Is there a complete gap above band 1 of a hexagonal lattice with space group P3m1?

An atom in the infinite continuum has H = −∇² + V with

V = −0.6 cos z + 0.2 [sin(x + z) − sin(y − z) − sin(x − y − z)].

The coordinates are the phases bᵢ·r of the cell's reciprocal basis, so ∇² = ∂x² + ∂x∂y + ∂y² + 0.5∂z², with energies in units of ħ²b₁²/2m. Reciprocal vectors G = (h, j, l) have integer entries, and |G|² = h² + hj + j² + 0.5l². Bound Δ = min E₂(k) − max E₁(k), over the whole Brillouin zone of the primitive cell. Γ is the point k = 0.

Bounds are rounded outwards (lower ones down, upper ones up), and squared distances are rounded up. Percentages and bounds on Δ come from the printed numbers, unless marked “before rounding” or “by slope”.

Term by term V ≥ −(0.6×1 + 0.2×3) = −1.2, and subdividing the cell proves V ≥ v = −1.16. Treated as separate oscillators (uncertified), the wells give Δ ≈ 0.12.

well at (in units of π) | per primitive cell | V | curvatures κ | quanta √(2κ) | lowest level
(4/3, 2/3, 1/12) | 1 | −1.16 | 0.290, 0.290, 0.580 | 0.762, 0.762, 1.08 | 0.14
(0, 0, 7/4) | 1 | −0.85 | 0.212, 0.212, 0.424 | 0.651, 0.651, 0.921 | 0.26
(2/3, 4/3, 5/12) | 1 | −0.31 | 0.0776, 0.0776, 0.155 | 0.394, 0.394, 0.557 | 0.36

Symmetry and time reversal leave 1/12 of the zone, a polyhedron with corners A = (0, 0, 1/2), A′ = (0, 0, −1/2), L = (1/2, 0, 1/2), L′ = (1/2, 0, −1/2), H = (1/3, 1/3, 1/2) and H′ = (1/3, 1/3, −1/2), where |k|² ≤ 11/24. Plane waves up to a cutoff give upper bounds. On the rest H(k) ≥ d(G) = (|G| − |k|max)² − 1.16. If every d exceeds 0.5, subtracting Σ V|G⟩⟨G|V/(d − 0.5) over them (Schur) gives a lower matrix, whose levels below 0.5 are lower bounds at every k. Where a coarse search puts the edges, the two matrices give:

G² up to | waves | least d | E₁ at H | E₂ at M = (1/2, 0, 0)
2 | 23 | (√3 − 0.677)² − 1.16 ≈ −0.05 | ≤ −0.0182, no lower bound | ≤ 0.0271, no lower bound
4.5 | 73 | (√5 − 0.677)² − 1.16 ≈ 1.3 | [−0.0726, −0.0589] | [0.0087, 0.0139]
7.5 | 157 | (√8 − 0.677)² − 1.16 ≈ 3.5 | [−0.06282, −0.06269] | [0.012771, 0.012788]

With 157 waves, the symmetry points and corners show that Δ ≤ 0.0128 + 0.0629 = 0.0757:

k | levels for V = 0 | E₁ | E₂
Γ | 0, 1/2 (×2) | [−0.2969, −0.2968] | [0.3520, 0.3522]
A | 1/8 (×2) | [−0.2874, −0.2873] | [0.2495, 0.2497]
M = (1/2, 0, 0) | 1/4 (×2) | [−0.1134, −0.1133] | [0.0127, 0.0128]
K = (1/3, 1/3, 0) | 1/3 (×3) | [−0.0680, −0.0679] | [0.0415, 0.0416]
L | 3/8 (×4) | [−0.1071, −0.1069] | [0.0255, 0.0256]
H | 11/24 (×6) | [−0.0629, −0.0626] | [0.0508, 0.0510]

In between, use that H(k) − |k|² is affine in k. Cut the domain into eight cells and freeze the lowest state of each centre. Its energy is at least E₁ and convex in k, so the corners prove E₁ ≤ 0.0880:

corners (worst 6 cells) | top Ritz value there
(1/6, 1/6, 0), (5/12, 1/6, 0), H, H′ | −0.1689, −0.0782, 0.0878, 0.0880
A, A′, L′, H′ | −0.0249, −0.2462, −0.0198, 0.0597
(1/4, 0, 0), L, L′, (1/6, 1/6, 0) | −0.2314, 0.0464, 0.0468, −0.2118
(1/6, 1/6, 0), L, L′, (5/12, 1/6, 0) | −0.1805, 0.0297, 0.0301, −0.0777
A, L, H, (1/6, 1/6, 0) | −0.2597, −0.0513, 0.0246, −0.1485
(1/6, 1/6, 0), (5/12, 1/6, 0), L′, H′ | −0.1484, −0.0510, −0.0516, 0.0135

For E₂, cut the domain afresh, and in each cell add to the lower matrix a large multiple of the projector on the centre's lowest state. That has rank one, so the least eigenvalue μ is still at most E₂. For any point c, μ − |k − c|² is concave in k, so its least value at the corners bounds the whole cell. With rounded entries this gives E₂ ≥ −0.1370:

corners (worst 6 cells) | μ there | c | squared distance to c | least difference
(1/4, 0, 0), L, L′, (1/6, 1/6, 0) | 0.2330, −0.0018, −0.0182, 0.2165 | (0.5, 0, −0.02) | 0.0627, 0.1352, 0.1152, 0.0836 | −0.1370
(1/6, 1/6, 0), L, L′, H′ | 0.1913, 0.0150, 0.0023, 0.0224 | (0.44, 0.13, −0.01) | 0.0661, 0.1428, 0.1328, 0.1511 | −0.1305
(1/6, 1/6, 0), L, H, H′ | 0.1927, 0.0126, 0.0277, 0.0274 | (0.42, 0.16, 0.01) | 0.0626, 0.1393, 0.1426, 0.1526 | −0.1267
(1/6, 1/6, 0), A′, L′, H′ | 0.2109, 0.2422, −0.0197, 0.0072 | (0.44, 0.11, −0.5) | 0.1875, 0.2541, 0.0091, 0.0375 | −0.0303
(1/4, 0, 0), A′, L′, (1/6, 1/6, 0) | 0.2355, 0.2214, −0.0275, 0.2165 | L′ | 0.1875, 0.2500, 0, 0.2084 | −0.0286
A, L, H, (1/6, 1/6, 0) | 0.2408, −0.0151, 0.0072, 0.2152 | (0.44, 0.12, 0.5) | 0.2608, 0.0108, 0.0342, 0.1892 | −0.0270

Conversely, E₁ ≥ −0.06282 at H′ and E₂ ≤ 0.012788 at M = (1/2, 0, 0), so Δ ≤ 0.075608. The slack is the distance to that, as a share of its size. Now bisect the worst cell repeatedly, each half keeping its parent's bound if that is better. Here the corner values and distances aren't rounded. For comparison, the last column uses only that √(E + 1.16) has slope at most 1 in k, with at least as many cells.

cells | max E₁ ≤ | min E₂ ≥ | Δ ≥ | slack | time | Δ ≥, by slope
3 + 3 | 0.2591 | −0.1644 | −0.4235 | 660% | 0.1 s | −2.1456
8 + 8 | 0.0880 | −0.1351 | −0.2231 | 395% | 0.5 s | −1.6775
40 + 40 | −0.0112 | −0.0192 | −0.0080 | 111% | 3.2 s | −0.7584
200 + 200 | −0.0554 | 0.0073 | 0.0627 | 17% | 15 s | −0.3404
800 + 800 | −0.06262 | 0.01275 | 0.07537 | 0.31% | 58 s | −0.1423

So 0.07537 ≤ Δ ≤ 0.075608, and the gap is complete. Before rounding, the cutoff's uncertainty in the two levels behind the upper bound makes up 62% of this interval. Discarding the cells whose bounds rule them out puts the maximum within 0.21 of H′ and the minimum within 0.19 of M = (1/2, 0, 0), up to symmetry, so the gap is indirect. The oscillator estimate is about 1.6 times the gap.

The same proof at other depths gives:

V scaled by | max E₁ | min E₂ | Δ
0.25 | [0.3506, 0.3528] | [0.1910, 0.1911] | [−0.1618, −0.1595]
0.5 | [0.2251, 0.2294] | [0.1791, 0.1817] | [−0.0503, −0.0434]
0.75 | [0.0870, 0.0928] | [0.1026, 0.1063] | [0.0098, 0.0193]
1 | [−0.06282, −0.06262] | [0.01275, 0.012788] | [0.07537, 0.075608]

The gap opens between 0.5 and 0.75 times this depth.